A one-dimensional complex A₂B with contact forces

The real line holds two bosons A of mass 3 and charge −1 and one particle B of mass 2 and charge 4. H = Σpᵢ²/2mᵢ + Σgᵢⱼδ(xᵢ − xⱼ) over three pairs (ħ = 1), with the charges' products g(AA) = 1 and g(AB) = −4. Is A₂B stable, and where is the bottom E of its spectrum?

Decimal bounds, including those on the margin of stability, are rounded outwards (lower ones down, upper ones up). Percentages come from the printed bounds.

A pair of reduced mass μ has the cusp exp(−κ|x|), with κ = −μg: κ(AA) = −1 × 3/2 = −3/2 and κ(AB) = 4 × 6/5 = 24/5. So AB is bound at −½ × 24/5 × 4 = −48/5.

Hall–Post: the internal kinetic energy is the sum of the pairs' relative ones with weights (mᵢ + mⱼ)/8, and each weight divides that pair's energy. Dropping the AA repulsion leaves E ≥ −2 × (48/5)/(5/8) = −768/25 = −30.7200.

Barta: E is at least the least Hψ/ψ of any positive ψ. The product ψ of the three cusps cancels every δ, and decays in each gap at the rate a = Σκ of the pairs spanning it. With vᵢ = −∂ᵢ ln ψ/mᵢ, the two orderings up to reflection have
ordering | a | v | Hψ/ψ = −Σ½mv² | probability
AAB | 33/10, 48/5 | −11/10, −21/10, 24/5 | −363/200 − 1323/200 − 576/25 = −3147/100 | 11/27
ABA | 33/10, 33/10 | −11/10, 0, 11/10 | −363/200 − 363/200 = −363/100 | 16/27
The least value, in AAB, proves E ≥ −3147/100 = −31.4700. The probabilities go as 1/Πa, halved for ABA with no separate mirror image, and averaging gives E ≤ −539/36 ≤ −14.9722.

The v need not be a gradient. Squaring ∂ᵢ + mᵢvᵢ proves E ≥ −max Σ½mv² whenever the separation speeds of two neighbours, before and after their exchange, add up to at least −2g: −2 for AA and 8 for AB. The optimum rounds to this, with v reversed and negated in mirror images.
ordering | v | Σ½mv²
AAB | −0.74, −1.74, 3.73 | 19.2757
ABA | −2.53, 0, 2.53 | 19.2027
In AAB, for instance, AA has 2 × (−1) = −2 and AB has 5.47 + 2.53 = 8 with ABA. Hence E ≥ −19.2757.

For an upper bound, let the rate in a gap depend freely on the two groups that it separates: a = 5 for A–AB and 8.6 for B–A₂.
ordering | probability | v | Σ½mv² | contacts Σga
AAB | 0.5376 | −5/3, −1.2, 4.3 | 24.82 | 5 − 34.4 = −29.4
ABA | 0.4624 | −5/3, 0, 5/3 | 8.333 | −20 − 20 = −40
The unrounded entries give E ≤ −17.1057, and sums of 3, 8 and 24 such functions, with identical particles told apart and then symmetrized, give −17.5696, −17.6754 and −17.7050 (0.71 s).

Against E ≤ −17.7050, relative gaps are 74% for Hall–Post, 78% for Barta and 8.7% for the unrounded v, whose bound is −19.2517 (7 ms). Dropping the AA repulsion lowers that to −21.334. Uncertified, the optimum's multipliers (and the trial state) give probability 0.671 (0.579) to AAB and 0.329 (0.421) to ABA, while ⟨δ⟩ is 1.49 (2.42) for AA and 5.00 (4.73) for AB.

Thresholds are −48/5 for A + AB and 0 for B + A₂. So A₂B is stable, by at least 8.1050 and at most 9.6517, against A + AB.